A quantum dot of six unit cubes in two layers

Layer 1:
· · A
B C D
E · ·

Layer 2:
· · ·
· · ·
F · ·

Layers are stacked along z, with x to the right and y up the page. Bound the lowest eigenvalue λ of the continuum −∇² in the union of A to F, with ψ = 0 on its surface. How much does λ rise when one cube is removed?

Bounds, including those on each rise, are rounded outwards (lower ones down, upper ones up). Gaps and rises come from the printed bounds.

Enlarging the dot lowers λ, so the enclosing 3×3×2 box gives λ ≥ π²(1/9 + 1/9 + 1/4) ≥ 4.660. The ball of the same volume 6, with a radius just under 1.1273, lies lower too (Faber–Krahn), so λ ≥ π²/1.1273² ≥ 7.766. Along a wall-to-wall chord of length ℓ, the kinetic energy is at least π²/ℓ² per unit probability. Summed over the axis-parallel chords through a point, 1/ℓ² is 1/9 + 1/4 + 1 = 49/36 in B and D; 1/4 + 1/4 + 1 = 3/2 in E; 1/9 + 1 + 1 = 19/9 in C; 1/4 + 1 + 1 = 9/4 in A and F. So λ ≥ 49π²/36 ≥ 13.43.

A plane section, which costs at least its own lowest level (certified separately), can replace two of the chords. Each cube then pays for its section and for the chord normal to it.

normal | sections and their lower bounds | a cheapest cube | λ ≥
x | BEF 9.58; AD 12.33; C 19.73 | B: 9.58 + π²/9 | 10.67
y | BCD 10.96; EF 12.33; A 19.73 | B: 10.96 + π²/4 | 13.42
z | ABCDE 8.98; F 19.73 | E: 8.98 + π²/4 | 11.44

The inscribed 3×1×1 box BCD gives λ ≤ 19π²/9 ≤ 20.84. A better trial state mixes the normalized ground states of four boxes, each extended by zero: u₁ on BCD (3×1×1, level 20.84), u₂ on AD (1×2×1, level 22.21), u₃ on BE (1×2×1, level 22.21) and u₄ on EF (1×1×2, level 22.21). Where they overlap, (∫uᵢuⱼ, ∫∇uᵢ·∇uⱼ) is (0.214, 2.89) for u₁u₂ and u₁u₃; (0.360, 5.34) for u₃u₄. These are rounded to the safe side, and ψ = 10u₁ + 5u₂ + 7u₃ + 4u₄ has ∫ψ² ≥ 261.52 and ∫|∇ψ|² ≤ 5075.54, so λ ≤ 19.41.

Hersch's method gives each shared face its own number p, and adds p∫ψ² over that face to the energy on one side and −p∫ψ² on the other, which changes nothing in total. Each cube then separates into intervals with these Robin coefficients at their ends (∞ at walls), and λ is at least the lowest cube's level. The table gives each interval's two coefficients and its ground state, with rounded constants and coordinates measured within the cube, and adds up the exact levels, each rounded down.

cube | x ends: ground state | y | z | level ≥
A | (∞, ∞): sin(πx) | (−1.7, ∞): sinh(1.55(1−y)) | (∞, ∞): sin(πz) | 9.86 − 2.42 + 9.86 = 17.30
B | (∞, 1.5): sin(2.17x) | (0.1, ∞): sin(1.63(1−y)) | (∞, ∞): sin(πz) | 4.72 + 2.66 + 9.86 = 17.24
C | (−1.5, 0.1): cosh(1.61(1−x) + 0.062) | (∞, ∞): sin(πy) | (∞, ∞): sin(πz) | −2.60 + 9.86 + 9.86 = 17.12
D | (−0.1, ∞): sin(1.50(1−x)) | (∞, 1.7): sin(2.22y) | (∞, ∞): sin(πz) | 2.26 + 4.94 + 9.86 = 17.06
E | (∞, ∞): sin(πx) | (∞, −0.1): sin(1.50y) | (∞, 1.7): sin(2.22z) | 9.86 + 2.26 + 4.94 = 17.06
F | (∞, ∞): sin(πx) | (∞, ∞): sin(πy) | (−1.7, ∞): sinh(1.55(1−z)) | 9.86 + 9.86 − 2.42 = 17.30

Hence λ ≥ 17.06, set by D and E, which beats the planes' 13.42. Subdividing tightens this. Each row below uses the optimal p on its grid for the lower bound, and Rayleigh–Ritz with piecewise triquadratic functions for the upper one. Graded parts grow as 1:3:5 from both ends.

parts per side | numbers p | functions | lower | upper | gap/upper | time
1 | 5 | 11 | 17.18 | 18.79 | 8.6% | 7 ms
2 equal | 92 | 207 | 17.55 | 18.53 | 5.3% | 20 ms
4 equal | 944 | 2303 | 17.95 | 18.38 | 2.3% | 0.1 s
4 graded | 944 | 2303 | 18.06 | 18.37 | 1.7% | 0.1 s
6 graded | 3420 | 8591 | 18.18 | 18.34 | 0.87% | 0.8 s

Removing a cube can only raise λ. The same method encloses the new level, here for five of the cubes, favouring the well-occupied ones, beside the (uncertified) probability that each held before. Rises are measured from [18.18, 18.34].

removed | probability | lower | upper | rise
A | 1.1% | 18.12 | 18.43 | at most 1.4%
B, which cuts off EF | 38% | 19.33 | 19.54 | 5.3% to 7.5%
C, which cuts off AD | 16% | 19.33 | 19.54 | 5.3% to 7.5%
E, which cuts off F | 33% | 19.11 | 19.31 | 4.1% to 6.3%
F | 6.6% | 18.73 | 18.95 | 2.1% to 4.3%